Ground state of 9 logarithmic charges on the interval (0, 1) beside 2 fixed charges

9 classical unit charges move on the interval (0, 1), with the pair energy −ln|x − x′|. Each also has the energy U(x) = −ln|x| − 2 ln|x − 1|, from a charge 1 fixed at 0 and a charge 2 fixed at 1. Find the lowest energy E₀, and how close small clusters come to it from below.

Bounds are rounded outwards (lower ones down, upper ones up). Gaps come from the printed bounds.

With the order fixed, every term is convex, so the energy lies above its tangent plane and a stationary point is that sector's minimum. Following Stieltjes, let y = Π(x − x_i). The force on x_i from the other mobile charges is y″/(2y′), and must equal U′ = −1/x − 2/(x − 1). So (x² − x)y″ + (6x − 2)y′ vanishes at all 9 zeros of y, and is a multiple of y. The leading power fixes the factor as 126.

The operator acts as x ↦ 6x − 2, x² ↦ 14x² − 6x, x³ ↦ 24x³ − 12x², x⁴ ↦ 36x⁴ − 20x³, x⁵ ↦ 50x⁵ − 30x⁴, x⁶ ↦ 66x⁶ − 42x⁵, x⁷ ↦ 84x⁷ − 56x⁶, x⁸ ↦ 104x⁸ − 72x⁷, x⁹ ↦ 126x⁹ − 90x⁸. Matching powers from the top, each coefficient is the one before times −45/11, −12/7, −14/15, −21/38, −1/3, −10/51, −3/28, −1/20, −1/63, so y is proportional to the shifted Jacobi polynomial 49742x⁹ − 203490x⁸ + 348840x⁷ − 325584x⁶ + 179928x⁵ − 59976x⁴ + 11760x³ − 1260x² + 63x − 1, with zeros at 0.028, 0.092, 0.186, 0.305, 0.438, 0.577, 0.711, 0.829, 0.924.

The energy needs only symmetric functions. The discriminant Π(x_i − x_j)² is 2⁶·3¹⁸·7⁻⁸·11⁻⁹·17⁻¹¹·19⁻¹³, while |y(0)| = 2⁻¹·7⁻¹·11⁻¹·17⁻¹·19⁻¹ and |y(1)| = 7⁻¹·17⁻¹·19⁻¹. So
E₀ = −2 ln 2 − 9 ln 3 + 7 ln 7 + 5.5 ln 11 + 8.5 ln 17 + 9.5 ln 19,
which lies between 67.590473 and 67.590474.

Cluster bounds, for comparison. Averaging over all subsets of m charges, E is 72/(m(m − 1)) times the mean energy of a subset in the weaker field tU, with t = (m − 1)/8. The same equation gives a subset's minimum, here for some of the m. The last column is the gap per pair, relative to the unit coupling.
m | t | polynomial | best positions | minimum | factor | lower bound | gap
2 | 1/8 | 77x² − 70x + 5 | 0.078, 0.831 | 1.09048 | 36 | 39.257 | 79%
3 | 1/4 | 231x³ − 315x² + 105x − 5 | 0.057, 0.437, 0.869 | 4.30626 | 12 | 51.675 | 44%
4 | 3/8 | 1595x⁴ − 2900x³ + 1650x² − 308x + 11 | 0.046, 0.276, 0.606, 0.889 | 9.57477 | 6 | 57.448 | 28%
6 | 5/8 | 377927x⁶ − 1030710x⁵ + 1061025x⁴ − 511700x³ + 116025x² − 10710x + 255 | 0.035, 0.153, 0.334, 0.545, 0.749, 0.91 | 26.39580 | 12/5 | 63.349 | 12%
8 | 7/8 | … | 0.03, 0.106, 0.22, 0.361, 0.517, 0.672, 0.81, 0.921 | 51.71582 | 9/7 | 66.491 | 3.1%